Ground-state bootstrap of a soft mode with three components

On the whole of ℝ³, with ħ = 1, H = ½(p_x² + p_y² + p_z²) + V and
  V = 2(x² + y² + z²) − 0.25(x² + y² + z²)² − 0.25(x²y² + x²z² + y²z²) + 0.1(x² + y² + z²)³ + 0.25xyz.
Bound the ground energy E₀ on both sides.

Bounds, including derived ones, are rounded outwards (lower ones down, upper ones up). Widths and growth factors come from the printed numbers, and keep two significant digits.

Expanded, V = 0.1x⁶ + 0.3x⁴y² + 0.3x⁴z² + 0.3x²y⁴ + 0.6x²y²z² + 0.3x²z⁴ + 0.1y⁶ + 0.3y⁴z² + 0.3y²z⁴ + 0.1z⁶ − 0.25x⁴ − 0.75x²y² − 0.75x²z² − 0.25y⁴ − 0.75y²z² − 0.25z⁴ + 0.25xyz + 2x² + 2y² + 2z². The ground state is invariant under (y, z) → (−y, −z), (x, z) → (−x, −z), (y, z) → (z, y) and (x, y) → (y, x). The partial derivatives of V are
  V_x = 0.6x⁵ + 1.2x³y² + 1.2x³z² + 0.6xy⁴ + 1.2xy²z² + 0.6xz⁴ − x³ − 1.5xy² − 1.5xz² + 0.25yz + 4x
  V_y = 0.6x⁴y + 1.2x²y³ + 1.2x²yz² + 0.6y⁵ + 1.2y³z² + 0.6yz⁴ − 1.5x²y − y³ − 1.5yz² + 0.25xz + 4y
  V_z = 0.6x⁴z + 1.2x²y²z + 1.2x²z³ + 0.6y⁴z + 1.2y²z³ + 0.6z⁵ − 1.5x²z − 1.5y²z − z³ + 0.25xy + 4z
Stationarity, ⟨[H, O]⟩ = 0, gives
  O = xp_x: ⟨p_x²⟩ = 0.6⟨x⁶⟩ + 1.2⟨x⁴y²⟩ + 1.2⟨x⁴z²⟩ + 0.6⟨x²y⁴⟩ + 1.2⟨x²y²z²⟩ + 0.6⟨x²z⁴⟩ − ⟨x⁴⟩ − 1.5⟨x²y²⟩ − 1.5⟨x²z²⟩ + 0.25⟨xyz⟩ + 4⟨x²⟩
So E₀ = ⟨ε⟩, with ε = 0.4x⁶ + 1.2x⁴y² + 1.2x⁴z² + 1.2x²y⁴ + 2.4x²y²z² + 1.2x²z⁴ + 0.4y⁶ + 1.2y⁴z² + 1.2y²z⁴ + 0.4z⁶ − 0.75x⁴ − 2.25x²y² − 2.25x²z² − 0.75y⁴ − 2.25y²z² − 0.75z⁴ + 0.625xyz + 4x² + 4y² + 4z².

Every state has ⟨O†O⟩ ≥ 0, and the ground state also has ⟨O†[H, O]⟩ ≥ 0, as O cannot lower its energy. For O = ∂_x + W, with a polynomial W, these are ⟨P⟩ ≥ 0 and ⟨N⟩ ≥ 0, where
  P = xV_x + W² − W_x, N = ½V_xx − 2WV_x + 0.5|∇W|², and likewise in the other variables.

From below:
  O = ∂_x + 1.9x + 0.05yz + 0.01x³ − 0.06xy² − 0.06xz²: P₁ = 0.6001x⁶ + 1.1988x⁴y² + 1.1988x⁴z² + 0.6036x²y⁴ + 1.2072x²y²z² + 0.6036x²z⁴ + 0.001x³yz − 0.006xy³z − 0.006xyz³ − 0.962x⁴ − 1.728x²y² − 1.728x²z² + 0.0025y²z² + 0.44xyz + 7.58x² + 0.06y² + 0.06z² − 1.9
  O = ∂_y + 1.9y + 0.05xz − 0.06x²y + 0.01y³ − 0.06yz²: P₂ = 0.6036x⁴y² + 1.1988x²y⁴ + 1.2072x²y²z² + 0.6001y⁶ + 1.1988y⁴z² + 0.6036y²z⁴ − 0.006x³yz + 0.001xy³z − 0.006xyz³ − 1.728x²y² + 0.0025x²z² − 0.962y⁴ − 1.728y²z² + 0.44xyz + 0.06x² + 7.58y² + 0.06z² − 1.9
  O = ∂_z + 1.9z + 0.05xy − 0.06x²z − 0.06y²z + 0.01z³: P₃ = 0.6036x⁴z² + 1.2072x²y²z² + 1.1988x²z⁴ + 0.6036y⁴z² + 1.1988y²z⁴ + 0.6001z⁶ − 0.006x³yz − 0.006xy³z + 0.001xyz³ + 0.0025x²y² − 1.728x²z² − 1.728y²z² − 0.962z⁴ + 0.44xyz + 0.06x² + 0.06y² + 7.58z² − 1.9
  ε − 0.495P₁ − 0.495P₂ − 0.495P₃ = 0.1029505x⁶ + 0.307812x⁴y² + 0.307812x⁴z² + 0.307812x²y⁴ + 0.607308x²y²z² + 0.307812x²z⁴ + 0.1029505y⁶ + 0.307812y⁴z² + 0.307812y²z⁴ + 0.1029505z⁶ + 0.005445x³yz + 0.005445xy³z + 0.005445xyz³ − 0.27381x⁴ − 0.5405175x²y² − 0.5405175x²z² − 0.27381y⁴ − 0.5405175y²z² − 0.27381z⁴ − 0.0284xyz + 0.1885x² + 0.1885y² + 0.1885z² + 2.8215
This equals 2.8215 + Σ vᵀGv, where the positive pivots of G's Gaussian elimination show that it is a sum of squares:
  v = (xz², xy², x³, x), G = [0.111012, 0.106754, 0.098406, −0.14050875; 0.106754, 0.115612, 0.099906, −0.14025875; 0.098406, 0.099906, 0.1029505, −0.136905; −0.14050875, −0.14025875, −0.136905, 0.1885], pivots ≈ 0.11, 0.013, 0.014, 8.6×10⁻⁴
  v = (yz², y³, x²y, xz, y), G = [0.107812, 0.095906, 0.0909, 0.0027225, −0.12925875; 0.095906, 0.1029505, 0.0961, 0.0027225, −0.136905; 0.0909, 0.0961, 0.108, 0.0027225, −0.13; 0.0027225, 0.0027225, 0.0027225, 0.0205, −0.0142; −0.12925875, −0.136905, −0.13, −0.0142, 0.1885], pivots ≈ 0.11, 0.018, 0.018, 0.020, 6.0×10⁻⁴
  v = (z³, y²z, x²z, z), G = [0.1029505, 0.1, 0.0984, −0.136905; 0.1, 0.116, 0.106, −0.141; 0.0984, 0.106, 0.111, −0.14; −0.136905, −0.141, −0.14, 0.1885], pivots ≈ 0.10, 0.019, 0.011, 0.0010
Hence E₀ ≥ 2.8215.

From above:
  O = ∂_x + 2.2x: N₄ = −2.64x⁶ − 5.28x⁴y² − 5.28x⁴z² − 2.64x²y⁴ − 5.28x²y²z² − 2.64x²z⁴ + 5.9x⁴ + 8.4x²y² + 8.4x²z² + 0.3y⁴ + 0.6y²z² + 0.3z⁴ − 1.1xyz − 19.1x² − 0.75y² − 0.75z² + 4.42
  O = ∂_y + 2.2y: N₅ = −2.64x⁴y² − 5.28x²y⁴ − 5.28x²y²z² − 2.64y⁶ − 5.28y⁴z² − 2.64y²z⁴ + 0.3x⁴ + 8.4x²y² + 0.6x²z² + 5.9y⁴ + 8.4y²z² + 0.3z⁴ − 1.1xyz − 0.75x² − 19.1y² − 0.75z² + 4.42
  O = ∂_z + 2.2z: N₆ = −2.64x⁴z² − 5.28x²y²z² − 5.28x²z⁴ − 2.64y⁴z² − 5.28y²z⁴ − 2.64z⁶ + 0.3x⁴ + 0.6x²y² + 8.4x²z² + 0.3y⁴ + 8.4y²z² + 5.9z⁴ − 1.1xyz − 0.75x² − 0.75y² − 19.1z² + 4.42
  −ε − 0.24N₄ − 0.24N₅ − 0.24N₆ = 0.2336x⁶ + 0.7008x⁴y² + 0.7008x⁴z² + 0.7008x²y⁴ + 1.4016x²y²z² + 0.7008x²z⁴ + 0.2336y⁶ + 0.7008y⁴z² + 0.7008y²z⁴ + 0.2336z⁶ − 0.81x⁴ − 1.926x²y² − 1.926x²z² − 0.81y⁴ − 1.926y²z² − 0.81z⁴ + 0.167xyz + 0.944x² + 0.944y² + 0.944z² − 3.1824
This equals −3.1824 + Σ vᵀGv:
  v = (xz², xy², x³, x), G = [0.3208, 0.2508, 0.1904, −0.503; 0.2508, 0.3408, 0.1754, −0.508; 0.1904, 0.1754, 0.2336, −0.405; −0.503, −0.508, −0.405, 0.944], pivots ≈ 0.32, 0.14, 0.12, 0.0013
  v = (yz², y³, x²y, y), G = [0.3208, 0.1904, 0.25, −0.503; 0.1904, 0.2336, 0.18, −0.405; 0.25, 0.18, 0.35, −0.51; −0.503, −0.405, −0.51, 0.944], pivots ≈ 0.32, 0.12, 0.15, 0.0061
  v = (z³, y²z, x²z, xy, z), G = [0.2336, 0.19, 0.19, 0, −0.405; 0.19, 0.32, 0.2, 0, −0.46; 0.19, 0.2, 0.32, 0, −0.46; 0, 0, 0, 0.11, 0.0835; −0.405, −0.46, −0.46, 0.0835, 0.944], pivots ≈ 0.23, 0.17, 0.15, 0.11, 0.017
Hence E₀ ≤ 3.1824.

Give weight 1 to x, y and z and weight 3 to each momentum. Both conditions, for all O up to a total weight, and stationarity, for products of two such O, form a semidefinite program in the moments. Its least and greatest ⟨H⟩ bound E₀, and its duals are checked exactly. The width between the bounds is relative to the zero-point energy, E₀ − min V ≈ 2.88.

constraints | free moments | lower | upper | width | seconds
⟨V⟩ with position moments only | 8 | −0.0001 | none | — | 0.03
weight 3, without ⟨O†[H, O]⟩ ≥ 0 | 8 | 2.827 | none | — | 0.05
weight 3 (23 operators) | 11 | 2.827 | 3.07 | 0.084 | 0.09
weight 4 (47 operators) | 22 | 2.8712 | 2.901 | 0.010 | 0.2
weight 5 (86 operators) | 38 | 2.87840 | 2.8798 | 4.9×10⁻⁴ | 0.5
weight 6 (150 operators) | 59 | 2.8785008 | 2.878522 | 7.4×10⁻⁶ | 1
weight 7 (249 operators) | 92 | 2.87850576 | 2.87850601 | 8.7×10⁻⁸ | 6

Trial states give E₀ ≤ 2.87940 (Hartree product) and E₀ ≤ 2.87850578 (24 oscillator states a variable). The bootstrap's upper bound passes the first at weight 6.

With constraints left out at weight 5, each bound's distance from the opposite end of the best interval, [2.87850576, 2.87850578], grows by the factor in brackets:

restriction | lower | upper
momenta appear in no product | 2.8765 (×19) | 3.03 (×120)
no O above weight 3 mixes variables | 2.853 (×240) | 2.963 (×65)
⟨O†O⟩ only without momenta | 2.63 (×2300) | 3.00 (×94)
⟨O†[H, O]⟩ ≥ 0 only to weight 4, stationarity kept | 2.87802 (×4.6) | 2.8870 (×6.6)
⟨O†O⟩ only to weight 4 | 2.8712 (×69) | 2.899 (×16)

The same constraints bound other means. The further columns are uncertified.

mean of | certified at weight 5 | a loose optimum at weight 3, without ⟨O†[H, O]⟩ ≥ 0 | Hartree product state
x² | [0.25716, 0.25747] | 0.2686 | 0.26
x²y² | [0.06512, 0.06547] | 0.073 | 0.066
x⁴ | [0.19275, 0.19357] | 0.2146 | 0.19
p_x² | [0.97324, 0.97382] | 0.93 | 0.97

The loose optimum has ⟨x⁴⟩/⟨x²⟩² = 2.97, while the true ratio is in [2.907, 2.928]. The covariance of x² and y² is in [−0.00118, −0.00066], so they are anticorrelated. The variance of x is at least 0.257, so the dipole sum rule makes its polarizability at least 4 × 0.257² ≥ 0.264.